Proving the ground-state spin of a seven-site cluster with 11 bonds as a hopping varies

The seven sites have one orbital each, and the 11 bonds are 1–2–3–4–5–6, 1–4, 1–5, 2–4, 2–5, 3–5 and 4–7. The Hamiltonian is H = −Σ tᵢⱼhᵢⱼ + U Σ nᵢ↑nᵢ↓, where hᵢⱼ = Σσ (c†ᵢσ cⱼσ + h.c.) hops along a bond. The hopping tᵢⱼ is −0.5 on 1–2 and 2–3, and −1 on the other bonds, with U = 4.

Let H(λ) be this Hamiltonian with the hopping on 4–5 multiplied by λ. E(S) is the finite model's lowest energy with seven electrons and total spin S. Which spin is lowest at each point of 1.2 ≤ λ ≤ 2.4?

Lower bounds are rounded down, intervals where the spin is proved are rounded inwards, and those that contain a crossing outwards. Percentages come from the printed intervals.

Values on a grid prove nothing in between, but each E is a minimum of functions linear in λ, and so is concave. It therefore lies above the chord through any two lower bounds, between their points, and below the straight line ⟨H(λ)⟩ of any one trial state, whose slope is that state's hopping energy on the scaled bonds per unit λ. The lower bounds below come from verified Cholesky factorizations (the numbers of multiplets are 784 for S = 1/2 and 392 for S = 3/2; 1.4 s in all), and the lines from the lowest state at each point, rounded upwards.

λ | E(1/2) ≥ | line above E(1/2) | E(3/2) ≥ | line above E(3/2) | other spins ≥
1.2 | −3.7492 | −3.1568 − 0.4936λ | −3.8785 | −3.4326 − 0.3715λ | −2.8427
1.6 | −4.0363 | −2.3847 − 1.0321λ | −4.0855 | −2.9822 − 0.6894λ | −3.4186
1.75 | −4.2006 | −2.1794 − 1.1549λ | −4.2004 | −2.7225 − 0.8444λ | −3.6462
1.8 | −4.2593 | −2.1156 − 1.1908λ | −4.2440 | −2.6279 − 0.8977λ | −3.7233
2.4 | −5.0695 | −1.5381 − 1.4713λ | −4.9510 | −1.5894 − 1.4006λ | −4.6837

The lines above E(1/2) from λ = 1.8 and 2.4 meet at λ ≈ 2.0588, at a height of −4.5672. The nearest rival chord, under E(3/2), is at −4.5490 there and clears both ends too, so S = 1/2 on that whole interval. Between λ = 1.6 and 1.75, the chord under E(1/2) minus the line −2.9822 − 0.6894λ above E(3/2) goes from 0.04894 to −0.01195, which gives S = 3/2 from 1.6 up to 1.720. The points were chosen one at a time, each near the middle of a long stretch that was still open. Using every interval's chords and the lines from its two ends, they decide this much:

point added | proved | share of the range left open
1.2 and 2.4 | S = 3/2 on (1.2, 1.37); S = 1/2 on (2.2, 2.4) | 69%
1.8 | S = 3/2 on (1.2, 1.46); S = 1/2 on (1.78, 2.4) | 27%
1.6 | S = 3/2 on (1.2, 1.728); S = 1/2 on (1.763, 2.4) | 2.9%
1.75 | S = 3/2 on (1.2, 1.7484); S = 1/2 on (1.7499, 2.4) | 0.13%

The quartet and the doublet cross somewhere in 1.7484 ≤ λ ≤ 1.7499. At λ = 1.75 their lines' slopes are −0.8444 and −1.1549, so raising λ favours the doublet.